Moment hierarchy for the spin-1/2 Heisenberg model on the bilayer Cairo pentagonal lattice, J = (1, 0.5, 0.4, 0.4)

Spins 1/2 sit on the infinite bilayer Cairo pentagonal lattice. Its 2D cell has twelve sites (A1 to A4, B1 to B8), and B7(0,−1) is B7 shifted by (0,−1) cells. Each cell's 26 bonds form four symmetry classes:
class 1, J₁ = 1: A1–B1, A1–B2, A1–B3, A1–B7(0,−1), A2–B4, A2–B5(0,1), A2–B6, A2–B8(1,0), A3–B1(1,0), A3–B2, A3–B3(1,1), A3–B7, A4–B4, A4–B5(−1,0), A4–B6(0,−1), A4–B8 (in a layer, making separate nets)
class 2, J₂ = 0.5: B1–B7, B2–B3(1,0), B4–B5, B6–B8 (in a layer, making dimers)
class 3, J₃ = 0.4: A1–A4, A2–A3 (rungs, making dimers)
class 4, J₄ = 0.4: B1–B8, B2–B4, B3–B5(−1,0), B6–B7 (rungs, making dimers)
H = Σ J Sᵢ·Sⱼ counts each bond once, with ħ = 1. Bound the ground-state energy per site, e.

Bounds and proved ranges are rounded outwards (lower ends down, upper ends up), and a tiny safety margin can shift even round values. Gaps and percentages come from the printed numbers.

Let c₁, c₂, c₃, c₄ be the means of ⟨S·S⟩ over each class. Then e = (4/3)c₁ + (1/6)c₂ + (1/15)c₃ + (2/15)c₄. Squares give a first bound. Their four-spin terms cancel by S×S = iS, and an unbonded pair is given its extreme S·S.
Let S be A1's spin, and L₁ the sum over B1, B2, B3, B7(0,−1) and L₃ the spin of A4. For U = −3.08 S − 0.5 L₁ − 0.11 L₃ + iS×(L₁ + 0.23 L₃) and V = 1.54 + S·(L₁ + 0.23 L₃),
  0 ≤ U†·U + V² = 9.4864 + 10.32 S·L₁ + 2.6993 S·L₃ + L₁² + 0.455 L₁·L₃ + 0.051775 L₃².
On average S·L₁ = 4c₁, S·L₃ = c₃, L₁² ≤ 6, L₁·L₃ ≤ 1 and L₃² = 0.75, so 41.28 c₁ + 2.6993 c₃ ≥ −2556837/160000.
Let S be B1's spin, and L₁ the sum over A1, A3(−1,0), L₂ the spin of B7 and L₄ the spin of B8. For U = −2.66 S − 0.44 L₁ − 0.5 L₂ − 0.38 L₄ + iS×(0.89 L₁ + L₂ + 0.76 L₄) and V = 1.33 + S·(0.89 L₁ + L₂ + 0.76 L₄),
  0 ≤ U†·U + V² = 7.0756 + 7.8677 S·L₁ + 8.64 S·L₂ + 6.9312 S·L₄ + 0.787675 L₁² + 1.775 L₁·L₂ + 1.349 L₁·L₄ + L₂² + 1.52 L₂·L₄ + 0.5776 L₄².
On average S·L₁ = 2c₁, S·L₂ = c₂, S·L₄ = c₄, L₁² ≤ 2, L₁·L₂ ≤ 0.5, L₁·L₄ ≤ 0.5, L₂² = 0.75, L₂·L₄ ≤ 0.25 and L₄² = 0.75, so 15.7354 c₁ + 8.64 c₂ + 6.9312 c₄ ≥ −11.77615.
Multiplying by 0.02497 and 0.01924 and adding gives e ≥ −0.6256 + R, with the remainder R = −0.00018 c₁ + 0.00044 c₂ − 0.00074 c₃ − 0.00003 c₄ (rounded away from zero). Since c₁ ≤ 1/4, c₂ ≥ −3/4, c₃ ≤ 1/4 and c₄ ≤ 1/4, R ≥ −0.00057. So e ≥ −0.6262.

Any state bounds e from above. These repeat a unit along the given cell vectors, perhaps with commuting or disjoint gates on top, so that interval arithmetic can evaluate them on the infinite lattice.
optimized unit | repeated by | e ≤
twelve unentangled spins | (1,0) (0,1) | −0.3416
twelve spins with 26 commuting gates exp(−iθSᶻSᶻ), one a bond, in local axes | (1,0) (0,1) | −0.4719
two 12-site clusters | (1,1) (1,−1) | −0.4451
one 12-site cluster joined by three 4-site gates | (1,0) (0,1) | −0.4810

The matrix ⟨P†Q⟩ over any list of operators is positive semidefinite in every state. A ground state averaged over symmetries keeps its energy, so entries can be equated under translations and 16 point operations, and many vanish or coincide by spin symmetries and time reversal. Optimizing over the remaining entries, or moments, is a semidefinite program, whose dual certificate is verified in interval arithmetic. Lists are centred on A1 and B1, with 1 included, and reach is the sum of an operator's sites' distances from the centre, in bonds. For example, with A1, B1, A4 as sites 0 to 2, the matrix's real part, summed over components, includes
P \ Q | S₀ | S₁ | S₂ | iS₀×S₁ | iS₀×S₂
S₀ | 3/4 | c₁ | c₃ | −c₁ | −c₃
S₁ | c₁ | 3/4 | ⟨S₁·S₂⟩ | c₁ | 0
S₂ | c₃ | ⟨S₁·S₂⟩ | 3/4 | 0 | c₃
iS₀×S₁ | −c₁ | c₁ | 0 | 3/8 − (1/2)c₁ | (1/2)⟨S₁·S₂⟩
iS₀×S₂ | −c₃ | 0 | c₃ | (1/2)⟨S₁·S₂⟩ | 3/8 − (1/2)c₃

rung | operators added (how many at each centre) | moments | e ≥ | relative gap to −0.4810 | uncertified c₁, c₂, c₃, c₄ | seconds
1 | Sᵢ to reach 1 (6+5) | 10 | −1.2751 | 165% | −0.750, −0.750, −0.750, −0.750 | <0.1
2 | Sᵢ to reach 3 (38+36) | 70 | −1.0251 | 113% | −0.749, 0.745, −0.750, −0.750 | <0.1
3 | Sᵢ·Sⱼ on bonds to reach 3 (21+18) | 129 | −0.6964 | 45% | −0.423, −0.164, −0.424, −0.573 | <0.1
4 | Sᵢ×Sⱼ on bonds to reach 5 (53+49) | 489 | −0.5438 | 13% | −0.336, −0.238, −0.176, −0.329 | 0.4
5 | rank-2 SᵢSⱼ on bonds to reach 3 (21+18) | 489 | −0.5438 | 13% | −0.336, −0.238, −0.176, −0.329 | 0.4
6 | products of spins two steps apart to reach 2 (66+51) | 1255 | −0.5368 | 12% | −0.328, −0.262, −0.167, −0.333 | 2
7 | three-spin products to reach 2 (40+24) | 1393 | −0.5309 | 10% | −0.327, −0.219, −0.188, −0.341 | 2
8 | Sᵢ·Sⱼ on bonds to reach 4 (25+21); Sᵢ×Sⱼ on bonds to reach 6 (61+57); rank-2 SᵢSⱼ on bonds to reach 4 (25+21); products of spins two steps apart to reach 4 (228+207); three-spin products to reach 4 (120+92) | 4328 | −0.5222 | 8.6% | −0.325, −0.179, −0.194, −0.348 | 32
Rank 2 is the symmetric traceless part of the tensor product, and pairs two steps apart get all three products. Three-spin products live on connected triples, as Sᵢ(Sⱼ·Sₖ) and Sᵢ·(Sⱼ×Sₖ). The levels of a three-arm star require 2c₁ + c₃ ≥ −1.25, but rungs 1, 2 and 3 have −2.250, −2.248 and −1.270. Rung 4 has −0.848.

Starting from rung 7's −0.5309, each group of operators is either dropped or extended by one shell, and the extensions' gains were used to choose rung 8:
operators | e ≥ if dropped | next reach (how many) | moments | e ≥ if extended
Sᵢ | −0.5489 | 4 (66+63) | 1899 | −0.5300
Sᵢ·Sⱼ on bonds | −0.5311 | 4 (25+21) | 1425 | −0.5308
Sᵢ×Sⱼ on bonds | −0.5465 | 6 (61+57) | 1531 | −0.5306
rank-2 SᵢSⱼ on bonds | −0.5309 | 4 (25+21) | 1425 | −0.5309
products of spins two steps apart | −0.5363 | 3 (90+69) | 1607 | −0.5297
three-spin products | −0.5368 | 3 (104+80) | 1680 | −0.5275
Dropping Sᵢ costs most, 0.018 or 36% of that rung's gap. Of the extensions that were run, that of three-spin products gains most, 0.0034 or 6.8% of that rung's gap. Adding Sᵢ·Sⱼ on bonds gained 0.3287 at first, but only 0.0002 of that is lost by dropping them now.

Rung 8 raises the −0.6262 worked out above to −0.5222, with a separate certificate that isn't printed. So −0.5222 ≤ e ≤ −0.4810, which is 0.1394 to 0.1806 below the unentangled state's −0.3416. Diagonalizing 12 sites with periods (1,0) (0,1) gives an uncertified −0.5138. Minimizing and maximizing a mean under rung 7 and e ≤ −0.4810 bounds it too.
symmetry-averaged mean | rung 8, uncertified | best trial state | proved range
c₁ | −0.325 | −0.348 | −0.364 to −0.246
c₂ | −0.179 | 0.168 | −0.529 to 0.234
c₃ | −0.194 | −0.159 | not run
c₄ | −0.348 | −0.264 | −0.561 to 0.081
S·S on A1–B4 (2 steps) | 0.165 | not run | −0.079 to 0.240
S·S on A1–B7 (2 steps) | 0.012 | not run | −0.251 to 0.184
S·S on A1–B5 (3 steps) | −0.001 | not run | ≥ −0.261
S·S on A1–A2 (3 steps) | −0.091 | not run | not run
S·S on A1–B4(0,−1) (4 steps) | 0.070 | not run | not run

At other values of J₂, rung 7 and a state with commuting gates, its repeating unit and angles chosen afresh for each row, give these bounds, beside the rung's uncertified means:
J₂ | e ≥ | e ≤ | relative gap | c₁ | c₂ | c₃ | c₄ | S·S on A1–B4
−0.1 | −0.5428 | −0.5103 | 6.4% | −0.36 | 0.18 | −0.20 | −0.36 | 0.20
0.1 | −0.5314 | −0.4973 | 6.9% | −0.36 | 0.16 | −0.20 | −0.37 | 0.20
0.3 | −0.5238 | −0.4845 | 8.1% | −0.35 | 0.04 | −0.19 | −0.39 | 0.19
0.7 | −0.5493 | −0.4567 | 20% | −0.32 | −0.32 | −0.19 | −0.29 | 0.15
0.9 | −0.5731 | −0.4842 | 18% | −0.31 | −0.38 | −0.20 | −0.25 | 0.14
1.3 | −0.6295 | −0.5400 | 17% | −0.29 | −0.45 | −0.23 | −0.21 | 0.13